Temple's bound for LiHeH⁵⁺ as a bent triatomic

Nuclei 1–3, of charges 3, 2, 1, are fixed in the xy plane with R₁₂ = 2, R₂₃ = 2 and an angle of 90° at 2, which the x axis bisects. An electron in ℝ³, at distances r₁, r₂, r₃ from them, has H = −½Δ − 3/r₁ − 2/r₂ − 1/r₃ in atomic units. We enclose its ground energy E from a trial function's mean ⟨H⟩ and variance σ².

Bounds are rounded outwards (lower ones down, upper ones up), and gaps come from the printed numbers. Each basis's ⟨H⟩ and Eckart's numerator are rounded up, and ρ and Eckart's denominator down.

The point group is Cs, and no two sites are equivalent. The distances, which the sums use unrounded, are
site | to 1 | to 2 | to 3 | others' charge/distance, summed | ⟨H⟩ in its 1s orbital
1 | 0 | 2 | 2.83 | 1.35 | −5.85
2 | 2 | 0 | 2 | 2.00 | −4.00
3 | 2.83 | 2 | 0 | 2.06 | −2.49

The ground state has no node, so the group leaves it unchanged, and all trial functions below are invariant too. If ρ is at most the next level of that symmetry, then ⟨(H−E)(H−ρ)⟩ ≥ 0, so E ≥ ⟨H⟩ − σ²/(ρ − ⟨H⟩) once ⟨H⟩ < ρ. Birman–Schwinger with N Sturmian shells on each of the 3 sites and a bounded tail certifies these floors under the first three such levels:
N | lowest | second | third | time
2 | −8.01 | −5.57 | −3.60 | 20 ms
4 | −6.55 | −4.29 | −2.78 | 20 ms
6 | −6.14 | −4.12 | −2.67 | 50 ms
8 | −6.01 | −4.07 | −2.66 | 0.1 s
12 | −5.92 | −4.04 | −2.65 | 1.8 s
13 | −5.909 | −4.036 | −2.641 | 3.3 s
So take ρ = −4.04.

As a first trial function u, add up
2e^(−0.8r₁²) + 10e^(−4r₁²) + 8e^(−25r₁²).
With T = −½Δ and V = T − H, normalized u has ⟨T⟩ = 4.67, ⟨V⟩ = 10.47, ‖Tu‖² = 77.6, 2⟨Tu,Vu⟩ = 207.4 and ⟨V²⟩ = 183.9. So ⟨H⟩ is in [−5.80, −5.79] and σ² = ‖Hu‖² − ⟨H⟩² ≈ 77.6 − 207.4 + 183.9 − 33.6, from unrounded integrals, is at most 20.6, which gives E ≥ −5.80 − 20.6/1.75 ≥ −17.6.

Now give each site Gaussians with exponents 0.2×2.5ʲ, j = 0–31 for s, 1–10 for p, 1–6 for d and 2–4 for f, and keep their combinations of that symmetry; the interval integrals take 2.0 s. Temple uses the Ritz vector, and Lehmann's bound is Temple's maximized over the basis, which grows in j or in angular momentum, whichever gives the smaller σ². The split is the percentage of σ² within 0.04 of a site, from 0.04 to 0.4, and beyond 0.4 (uncertified).
basis | size | ⟨H⟩ | σ² ≤ | split | Temple | Lehmann | its gap/(−E)
s, j≤3 | 12 | −5.422 | 19.9 | 38/54/8 | −19.83 | −15.36 | 169%
s, j≤6 | 21 | −5.843 | 15.2 | 87/13/<1 | −14.28 | −11.18 | 91%
s, j≤10 | 33 | −5.856 | 3.09 | 98/1/1 | −7.56 | −7.28 | 24%
s, j≤15 | 48 | −5.856 | 0.363 | 88/1/11 | −6.06 | −6.06 | 3.5%
s, j≤20 | 63 | −5.8565 | 0.0755 | 43/6/51 | −5.899 | −5.893 | 0.62%
sp, j≤20 | 123 | −5.8660 | 0.0370 | 87/1/12 | −5.887 | −5.886 | 0.34%
sp, j≤25 | 138 | −5.86600 | 0.00823 | 41/4/55 | −5.8706 | −5.8697 | 0.063%
spd, j≤25 | 192 | −5.86650 | 0.00390 | 84/2/14 | −5.8687 | −5.8686 | 0.036%
spd, j≤31 | 210 | −5.866505 | 0.000849 | 27/8/65 | −5.86697 | −5.86692 | 0.0071%
spdf, j≤31 | 246 | −5.866531 | 0.000504 | 43/8/49 | −5.86681 | −5.86679 | 0.0044%
In the last row Temple's bound is 0.000504/1.83 ≈ 0.00028 under ⟨H⟩, and beats the Sturmian floor −5.909.

Raising the top exponent from 1907 to 186265 divides σ² by 8.5 and lifts Temple's bound by 1.5, while the unrounded ⟨H⟩ moves by 6×10⁻⁵. A missing cusp costs variance in proportion to (charge × ψ)² at the site. The best ψ has |ψ| = 2.9 at {1}, |ψ| = 0.070 at {2} and |ψ| = 0.0026 at {3}, which, counting every site, predicts shares of 100%, <1% and <1%; within 0.04 of the sites, the row s, j≤10 has 100%, <1% and <1%. In the row s, j≤6, Lehmann's vector cuts Temple's error, measured from −5.866531, 1.6-fold although only 75% of it is the wanted state; 18% is the last row's second Ritz state, at −4.02.

Leaving out some of the 246 functions moves the two unrounded bounds as follows:
left out | ⟨H⟩ rises by | Lehmann falls by
j>10 | 6.0×10⁻⁵ | 1.2
exponents up to 0.5 | 0.0031 | 0.0053
p | 0.0068 | 0.0062
d | 0.00049 | 0.0010
f | 2.5×10⁻⁵ | 0.00013
those on {1} | 1.7 | 1.6
those on {2} | 0.0011 | 0.00063
those on {3} | 2.3×10⁻⁶ | 9.0×10⁻⁶

With ρ = −5.57 from N = 2, Temple's last gap would be 0.0017 in place of 0.00028. Lehmann's method with two levels under ρ = −2.65 gives E ≥ −5.86668. Its floor for the second level of this symmetry, with the second Ritz value, puts that level in [−4.02382, −4.02355], which is [1.84271, 1.84313] above E. By Eckart's inequality, at most (⟨H⟩ − E)/(ρ − E) ≤ 0.00015/1.82 ≤ 8.3×10⁻⁵ of the last Ritz vector's squared norm lies outside the true state. Altogether −5.86668 ≤ E ≤ −5.866531.